Torsional levels of chloroacetyl bromide

Let φ be the O–C–C–Cl dihedral angle of chloroacetyl bromide (SMILES O=C(Br)CCl). In cm⁻¹, on 2π-periodic functions,

H = −(d/dφ)F(d/dφ) + V, F = 0.667 − 0.124 cos φ + 0.255 cos 2φ − 0.059 cos 3φ + 0.043 cos 4φ,
V = 684 − 243 cos φ − 92 cos 2φ − 299 cos 3φ − 61 cos 4φ + 11 cos 5φ.

V was fitted to MP2/def2-TZVP energies along a relaxed scan (rms error 8 cm⁻¹), and F to the inverse reduced moment of inertia; the rounded numbers define H. Let E₀ < E₁ < … be the levels whose states are even in φ. Bound the ground level E₀ and the spacings above it, and find what they prove about the shape of chloroacetyl bromide. All claims are about this model, not about experiment.

Bounds, including derived ones, the tabulated min U and any figure marked "at least", are rounded outwards (lower ones down, upper ones up). Percentages come from the printed numbers.

Between 0° and 180°, V peaks at 64° (949.9) and 180° (1062.0). The well at 0° has V = 0.000 and V″ = 4003.00, so its harmonic quantum is √(2·0.782000·4003.00) = 79.125 and its harmonic ground level 39.563. The well at 112° has V = 555.588 and V″ = 2393.46, so its harmonic quantum is √(2·0.478065·2393.46) = 47.838 and its harmonic ground level 579.507.

For any S(φ), Barta's inequality with exp S gives E₀ ≥ min U, where U = V − (FS′)′ − FS′². A cosine series S makes U a polynomial in cos φ, whose minimum is checked by Sturm's theorem.

S = 35.6 cos φ gives U ≈ 342.1 − 203.2 cos φ + 180.4 cos 2φ − 289.6 cos 3φ − 11.7 cos 4φ − 3.9 cos 5φ + 13.6 cos 6φ, with the minima 27.8 at 0° and 29.1 at 108°.

S = 37.8 cos φ + 2.9 cos 2φ gives a U with the minima 38.556 at 5° and 38.842 at 99°.

S = 20.548505 cos φ + 13.77689 cos 2φ − 2.899524 cos 3φ gives a U with the minima 38.756193 at 0°, 38.756192 at 10°, 38.786220 at 47° and 397 at 143°.

cosines in S | best min U found | distance to the upper bound 38.756513, relative to the zero-point energy 38.8 | time
1 | 27.8 | 28% | 80 ms
2 | 38.55 | 0.53% | 100 ms
3 | 38.75619 | 0.00083% | 200 ms

Excited levels need another argument. Keep cos mφ for m ≤ M. Within the omitted waves H ≥ 0.451m², and only the first 5 of them couple back, so a finite matrix bounds every level from below. That floor passes E₄ only from m ≈ √(579.5/0.451) = 35.8. The upper ends are Ritz values, and the results after this table use M = 48. Rows that would repeat the one above are left out.

M | E₀ | E₄ | time
8 | [−92, 61] | [76, 749] | 9 ms
16 | [16, 40] | [180, 628] | 10 ms
24 | [38.7541, 38.7572] | [301, 580] | 20 ms
32 | [38.756512, 38.756513] | [465, 580] | 30 ms
40 | [38.756512, 38.756513] | [579.547674, 579.547676] | 40 ms

In this table Barta's bound with 3 cosines is passed at M = 32. The lowest harmonic level, 39.563, is too high by at least 0.80.

With E₁ in [190.3292, 190.3293], the spacing E₁ − E₀ is 151.57 to 151.58. The same truncation works in the other sector, where the bounds are subtracted before rounding. Among sin mφ, the lowest level is 76.916 to 76.917 above E₀. E₀ is about 911.1 below the lowest peak, at 64°.

Which levels belong to the well at 112°? A Ritz vector's residual, over the certified distance to the neighbouring levels, bounds the error in any probability (Davis–Kahan), here by 1×10⁻⁶. The weights from 64° to 180°, with its symmetric images, are:

level | energy | weight
E₀ | [38.756512, 38.756513] | ≤ 0.001
E₁ | [190.3292, 190.3293] | ≤ 0.001
E₂ | [332.7271, 332.7272] | ≤ 0.001
E₃ | [465.6176, 465.6177] | ≤ 0.001
E₄ | [579.547674, 579.547676] | ≥ 0.999

So E₄ is the first of these levels to lie mostly in that range, and it is below the well's rim, 949.9. That conformer of chloroacetyl bromide is 540.79 to 540.80 cm⁻¹ above the ground level. Against the well at 0°, the minima alone would say 555.59, and the harmonic levels 539.94.

Gaps and ratios use the printed bounds unless stated. Intermediate decimals and uncertified values are each rounded from full precision, but the harmonic levels and the differences between wells use the printed ones.